Is the CCSD density matrix that of any state? Cyclic CH₆Si₂ with Si–C at 2.7 Å, (6e, 6o)

The model geometry is C2v, with these bond lengths in Å: each Si–C 1.92; Si1–Si2 2.28; C–H1, C–H2 1.08; Si1–H3, Si1–H4, Si2–H5, Si2–H6 1.46. Angles: H1–C–Si1 118°, H3–Si1–C 116°. Dihedrals: Si2–C–Si1–H3 −114°, H1–C–Si1–Si2 about −113°. From there Si1–C and Si2–C are set to 2.7 Å, with the other exactly given coordinates fixed. H is the Coulomb Hamiltonian of 6 electrons in the 6 natural orbitals of a ¹A₁ CASSCF/6-31G solution, with 17 inner orbitals (7 a₁, 2 a₂, 3 b₁, 5 b₂) kept full. This finite model is defined by its integrals in double precision, and its lower bounds say nothing about the continuum.

Orbitals (C2v labels; main atomic weights):
1 (a₁): σ(Si1–Si2); Si 3p 70%, Si 3s 24%
2 (a₁): σ(Si–C); Si 3p 51%, C 2p 37%
3 (b₂): σ(Si–C); C 2p 57%, Si 3p 35%
4 (b₂): σ*(Si–C); Si 3p 47%, C 2p 43%
5 (a₁): σ*(Si–C); Si 3p 45%, C 2p 35%
6 (b₂): σ*(Si1–Si2); Si 3p 56%, Si 3s 36%

The determinant Φ with occupations |222000⟩ lies at −618.8825 hartree. E is H's lowest singlet eigenvalue, in millihartree (mEh) from there, and −E will be called the correlation energy. Which positivity conditions do the CCSD moments break, and does that take the CCSD energy below E?

Energy bounds are rounded outwards (lower ones down, upper ones up), and the Hartree–Fock, MP2, CCSD and CCSD(T) energies towards E. The bounds' gaps, and the percentages that follow, come from the printed numbers.

⟨H⟩ is linear in the one- and two-electron density matrices (the moments), so its minimum under conditions that every state obeys is a lower bound, here certified in interval arithmetic. The minimizing moments are called the optimum. With annihilators a, occupations n = a†a and their total N, ⟨B†B⟩ ≥ 0 for any linear combination B of monomials aa (D), a†a† (Q) or a†a (G). For aaa (T1) or a†aa (T2), the three-electron terms cancel in ⟨B†B + BB†⟩ ≥ 0. The moments are spin-invariant, and obey the sum rules ⟨X(N − 6)⟩ = ⟨XS_z⟩ = 0 for X = 1 or a†a.

Full CI (92 ¹A₁ functions) gives a state Ψ with the leading weights |222000⟩ 0.828, |211110⟩ 0.056, |220200⟩ 0.049, |202020⟩ 0.034, |200220⟩ 0.0085, |220020⟩ 0.0077. Ψ proves E ≤ −104.989 and is numerically exact, so a lower bound's gap to that is its own slack. MP2, CCSD (iterated from the CISD amplitudes) and CCSD(T) are floating-point values for the same H, on the restricted Hartree–Fock solution that Φ relaxes to. Its HOMO–LUMO gap is 0.37 hartree. In mEh from Φ, it lies at −0.617, MP2 at −73.127, CCSD at −103.269 and CCSD(T) at −103.722.

The CCSD moments are symmetrized matrix elements between its left (Λ) and right states. They obey the sum rules and give its energy, but since the two states differ, squares need not be positive. Like the optima, they are uncertified. In this selection, n with no arrow counts both spins, and S is an orbital's spin.
rounded mean of | Ψ | CCSD | DQG+T1+T2 | DQG
n₁ | 1.978 | 1.979 | 1.977 | 1.970
n₂ | 1.850 | 1.855 | 1.845 | 1.840
n₃ | 1.807 | 1.812 | 1.807 | 1.794
n₄ | 0.179 | 0.175 | 0.181 | 0.192
n₅ | 0.162 | 0.156 | 0.165 | 0.172
n₆ | 0.024 | 0.023 | 0.025 | 0.031
a†₄↑a†₄↓a₃↓a₃↑ | −0.220 | −0.219 | −0.221 | −0.239
a†₅↑a†₅↓a₂↓a₂↑ | −0.189 | −0.186 | −0.192 | −0.205
a†₅↑a†₅↓a₃↓a₃↑ | −0.085 | −0.082 | −0.077 | −0.074
S₄·S₅ | −0.041 | −0.047 | −0.042 | −0.043
S₂·S₃ | −0.041 | −0.046 | −0.042 | −0.043

An eigenvalue is the least value of a condition's mean square over B with coefficients of norm 1. For the CCSD moments:
condition | eigenvalue | its operator B
D | −0.0015 | 0.86 a₄↓a₄↑ − 0.47 a₅↓a₅↑ + 0.17 a₃↓a₃↑ + …
Q | −0.0015 | 0.90 a†₂↑a†₂↓ − 0.37 a†₃↑a†₃↓ + 0.16 a†₅↑a†₅↓ − 0.11 a†₁↑a†₂↓ + 0.11 a†₁↓a†₂↑ + …
G | −0.0018 | 0.54 a†₂↑a₄↑ + 0.54 a†₂↓a₄↓ + 0.41 a†₃↑a₅↑ + 0.41 a†₃↓a₅↓ − 0.13 a†₁↑a₆↑ + …
T1 | −0.00011 | 0.54 a₅↓a₄↑a₂↑ − 0.48 a₅↑a₄↓a₂↑ + 0.42 a₅↓a₅↑a₃↑ + 0.38 a₄↓a₄↑a₃↑ − 0.24 a₅↓a₄↑a₁↑ + …
T2 | −0.0026 | 0.44 n₄↓a₃↑ + 0.43 n₄↑a₃↑ + 0.34 a†₅↑a₄↑a₂↑ − 0.31 a†₃↓a₄↓a₄↑ + 0.29 a†₅↓a₄↓a₂↑ + …

CCSD violates D, for example on orbitals 3 [σ(Si–C)] and 4, 5 [σ*(Si–C)]. Take B₁ = a₃↓a₃↑, B₂ = a₄↓a₄↑ and B₃ = a₅↓a₅↑.
rounded mean of | Ψ | CCSD
B₁†B₁ = n₃↑n₃↓ | 0.8734 | 0.8734
B₂†B₂ = n₄↑n₄↓ | 0.0598 | 0.0552
B₃†B₃ = n₅↑n₅↓ | 0.0508 | 0.0453
B₁†B₂ = a†₃↑a†₃↓a₄↓a₄↑ | −0.2203 | −0.2190
B₁†B₃ = a†₃↑a†₃↓a₅↓a₅↑ | −0.0850 | −0.0822
B₂†B₃ = a†₄↑a†₄↓a₅↓a₅↑ | 0.0271 | 0.0287
For B = B₁ + 4B₂ − B₃, the last column gives ⟨B†B⟩ = 0.8734 + 16×0.0552 + 0.0453 − 8×0.2190 + 2×0.0822 − 8×0.0287 = −0.0153, against 0.0718 in Ψ.

CCSD violates Q, for example on orbitals 2, 3 [σ(Si–C)] and 5 [σ*(Si–C)]. Take B₁ = a†₅↑a†₅↓, B₂ = a†₃↑a†₃↓ and B₃ = a†₂↑a†₂↓.
rounded mean of | Ψ | CCSD
B₁†B₁ = (1−n₅↑)(1−n₅↓) = 1 − n₅↑ − n₅↓ + n₅↑n₅↓ | 0.8890 | 0.8894
B₂†B₂ = (1−n₃↑)(1−n₃↓) = 1 − n₃↑ − n₃↓ + n₃↑n₃↓ | 0.0663 | 0.0612
B₃†B₃ = (1−n₂↑)(1−n₂↓) = 1 − n₂↑ − n₂↓ + n₂↑n₂↓ | 0.0447 | 0.0396
B₁†B₂ = a₅↓a₅↑a†₃↑a†₃↓ = a†₃↑a†₃↓a₅↓a₅↑ | −0.0850 | −0.0822
B₁†B₃ = a₅↓a₅↑a†₂↑a†₂↓ = a†₂↑a†₂↓a₅↓a₅↑ | −0.1885 | −0.1860
B₂†B₃ = a₃↓a₃↑a†₂↑a†₂↓ = a†₂↑a†₂↓a₃↓a₃↑ | 0.0250 | 0.0268
For B = B₁ − B₂ + 5B₃, the last column gives ⟨B†B⟩ = 0.8894 + 0.0612 + 25×0.0396 + 2×0.0822 − 10×0.1860 − 10×0.0268 = −0.0230, against 0.1078 in Ψ.

CCSD violates G, for example on orbitals 2, 3 [σ(Si–C)] and 4, 5 [σ*(Si–C)]. Take B₁ = a†₄↑a₂↓, B₂ = a†₅↑a₃↓ and B₃ = a†₂↑a₄↓.
rounded mean of | Ψ | CCSD
B₁†B₁ = n₂↓(1−n₄↑) = n₂↓ − n₂↓n₄↑ | 0.8622 | 0.8589
B₂†B₂ = n₃↓(1−n₅↑) = n₃↓ − n₃↓n₅↑ | 0.8564 | 0.8534
B₃†B₃ = (1−n₂↑)n₄↓ = n₄↓ − n₂↑n₄↓ | 0.0270 | 0.0190
B₁†B₂ = a†₂↓a₄↑a†₅↑a₃↓ = −a†₂↓a†₅↑a₄↑a₃↓ | 0.0168 | 0.0173
B₁†B₃ = a†₂↓a₄↑a†₂↑a₄↓ = −a†₂↑a†₂↓a₄↓a₄↑ | 0.0450 | 0.0427
B₂†B₃ = a†₃↓a₅↑a†₂↑a₄↓ = a†₂↑a†₃↓a₅↑a₄↓ | 0.1287 | 0.1238
For B = B₁ + 3B₂ − 19B₃, the last column gives ⟨B†B⟩ = 0.8589 + 9×0.8534 + 361×0.0190 + 6×0.0173 − 38×0.0427 − 114×0.1238 = −0.2335, against 2.0358 in Ψ.

The lower bounds L are:
conditions | L | gap over −E | seconds
DQ | −552.343 | 426% | 0.03
DQG | −113.375 | 8.0% | 0.05
DQG+T1 | −108.755 | 3.6% | 0.08
DQG+T1+T2 | −106.044 | 1.0% | 0.4
Each comes with an identity ⟨H⟩ − L = a sum of squares, which holds for any moments that obey the sum rules. Split by condition, the certificates found give, in mEh:
certificate | moments | D | Q | G | T1 | T2 | rounding | ⟨H⟩ − L
DQ | Ψ | 222.989 | 224.363 | – | – | – | 0.002 | 447.354
DQ | CCSD | 224.019 | 225.055 | – | – | – | 0.000 | 449.074
DQG | Ψ | 0.755 | 0.914 | 6.715 | – | – | 0.002 | 8.386
DQG | CCSD | 0.689 | 0.931 | 8.485 | – | – | 0.001 | 10.106
DQG+T1 | Ψ | 0.169 | 0.300 | 2.001 | 1.295 | – | 0.001 | 3.766
DQG+T1 | CCSD | −0.097 | −0.106 | 4.263 | 1.426 | – | 0.000 | 5.486
DQG+T1+T2 | Ψ | 0.027 | 0.009 | 0.525 | 0.021 | 0.472 | 0.001 | 1.055
DQG+T1+T2 | CCSD | −0.006 | 0.000 | 1.836 | 0.025 | 0.921 | −0.001 | 2.775

CCSD is at least 1.720 mEh above E (about 1.6% of −E), although no state has its moments. CCSD(T) is at least 1.267 mEh above E (about 1.2% of −E). MP2 is at least 31.862 mEh above E (about 30% of −E).